Squares of differential operators for a position-dependent mass

(a) On the line, with p = −i d/dx, let H = 2px²p + p² + (1/2)x⁴ − 3x. Enclose E₀, the infimum of ⟨H⟩.
(b) As in (a), with H = 2px²p + p² + x⁴ − 3x.
(c) As in (a), with H = 2px²p + p² + 6x⁴ − 3x.

Bounds are rounded outwards (lower ones down, upper ones up). Gaps and percentages come from the rounded numbers as printed.

(a) H is real, so take ψ real. Products are reduced by parts: ∫fψψ′ = −½∫f′ψ².

The squares
  (1/2)‖x²ψ + ψ′ − ψ‖² = ⟨(1/2)p² + (1/2)x⁴ − x² − x + 1/2⟩
  2‖xψ′‖² = ⟨2px²p⟩
  (1/2)‖ψ′ + (4/3)xψ − (4/3)ψ‖² = ⟨(1/2)p² + (8/9)x² − (16/9)x + 2/9⟩
  (1/9)‖xψ − ψ‖² = ⟨(1/9)x² − (2/9)x + 1/9⟩
add up to ⟨H + 5/6⟩, so E₀ ≥ −5/6 > −0.84.

Mixing xψ′ into the squares does better:
  (1/2)‖x²ψ + (19/10)xψ′ − (1/5)ψ′ + (3/10)ψ‖² = ⟨(361/200)px²p − (19/50)pxp + (1/50)p² + (1/2)x⁴ − (51/20)x² + (1/5)x − 6/25⟩
  (39/200)‖xψ′ + (38/39)ψ′ + (80/39)xψ − (22/39)ψ‖² = ⟨(39/200)px²p + (19/50)pxp + (361/1950)p² + (32/39)x² − (244/195)x − 283/1300⟩
  (31/39)‖ψ′ + (181/124)xψ − (517/620)ψ‖² = ⟨(31/39)p² + (32761/19344)x² − (93577/48360)x − 97937/161200⟩
  (89/2480)‖xψ − (17/89)ψ‖² = ⟨(89/2480)x² − (17/1240)x + 289/220720⟩
These add up to ⟨H − 9469/8900⟩, so E₀ ≥ 9469/8900 > 1.06.

The state e^(−(x − 1/2)²/2) has ⟨px²p⟩ = 7/8, ⟨p²⟩ = 1/2, ⟨x⁴⟩ = 25/16 and ⟨x⟩ = 1/2, so E₀ ≤ 7/4 + 1/2 + 25/32 − 3/2 = 49/32 < 1.54.

So 1.06 ≤ E₀ ≤ 1.54, a gap of 17% of the height above the least value of H's Weyl symbol (2.90). Numerically (uncertified) E₀ ≈ 1.326. On the same scale the lower bounds −0.84 and 1.06 miss it by 75% and 9.2%, and the upper by 7.4%.

(b) The squares
  ‖x²ψ + (2/3)ψ′ − (2/3)ψ‖² = ⟨(4/9)p² + x⁴ − (4/3)x² − (4/3)x + 4/9⟩
  2‖xψ′‖² = ⟨2px²p⟩
  (5/9)‖ψ′ + (3/2)xψ − ψ‖² = ⟨(5/9)p² + (5/4)x² − (5/3)x − 5/18⟩
  (1/12)‖xψ‖² = ⟨(1/12)x²⟩
add up to ⟨H + 1/6⟩, so E₀ ≥ −1/6 > −0.17.

Mixing xψ′ into the squares does better:
  ‖x²ψ + (7/5)xψ′ − (1/10)ψ′ + (1/4)ψ‖² = ⟨(49/25)px²p − (7/25)pxp + (1/100)p² + x⁴ − (37/10)x² + (1/5)x − 23/80⟩
  (1/25)‖xψ′ + (7/2)ψ′ + (25/4)xψ − (15/8)ψ‖² = ⟨(1/25)px²p + (7/25)pxp + (49/100)p² + (25/16)x² − (23/16)x − 211/320⟩
  (1/2)‖ψ′ + (41/20)xψ − (33/40)ψ‖² = ⟨(1/2)p² + (1681/800)x² − (1353/800)x − 2191/3200⟩
  (29/800)‖xψ − (57/58)ψ‖² = ⟨(29/800)x² − (57/800)x + 3249/92800⟩
These add up to ⟨H − 463/290⟩, so E₀ ≥ 463/290 > 1.59.

The state e^(−3(x − 1/2)²/4) has ⟨px²p⟩ = 15/16, ⟨p²⟩ = 3/4, ⟨x⁴⟩ = 43/48 and ⟨x⟩ = 1/2, so E₀ ≤ 15/8 + 3/4 + 43/48 − 3/2 = 97/48 < 2.03.

So 1.59 ≤ E₀ ≤ 2.03, a gap of 15% of the height above the least value of H's Weyl symbol (2.89). Numerically (uncertified) E₀ ≈ 1.847. On the same scale the lower bounds −0.17 and 1.59 miss it by 70% and 8.9%, and the upper by 6.3%.

(c) The squares
  6‖x²ψ + (1/6)ψ′ − (1/4)ψ‖² = ⟨(1/6)p² + 6x⁴ − 3x² − 2x + 3/8⟩
  2‖xψ′‖² = ⟨2px²p⟩
  (5/6)‖ψ′ + (9/5)xψ − (3/10)ψ‖² = ⟨(5/6)p² + (27/10)x² − (9/10)x − 57/40⟩
  (3/10)‖xψ − (1/6)ψ‖² = ⟨(3/10)x² − (1/10)x + 1/120⟩
add up to ⟨H − 25/24⟩, so E₀ ≥ 25/24 > 1.041.

Mixing xψ′ into the squares does better:
  6‖x²ψ + (5/9)xψ′ + (1/12)ψ‖² = ⟨(50/27)px²p + 6x⁴ − 9x² − 17/72⟩
  (4/27)‖xψ′ + (3/8)ψ‖² = ⟨(4/27)px²p − 5/144⟩
  ‖ψ′ + 3xψ − (1/2)ψ‖² = ⟨p² + 9x² − 3x − 11/4⟩
These add up to ⟨H − 145/48⟩, so E₀ ≥ 145/48 > 3.020.

The state e^(−4(x − 1/6)²/3) has ⟨px²p⟩ = 85/108, ⟨p²⟩ = 4/3, ⟨x⁴⟩ = 2851/20736 and ⟨x⟩ = 1/6, so E₀ ≤ 85/54 + 4/3 + 2851/3456 − 1/2 = 11171/3456 < 3.233.

So 3.020 ≤ E₀ ≤ 3.233, a gap of 6.4% of the height above the least value of H's Weyl symbol (3.31). Numerically (uncertified) E₀ ≈ 3.1883. On the same scale the lower bounds 1.041 and 3.020 miss it by 65% and 5.1%, and the upper by 1.4%.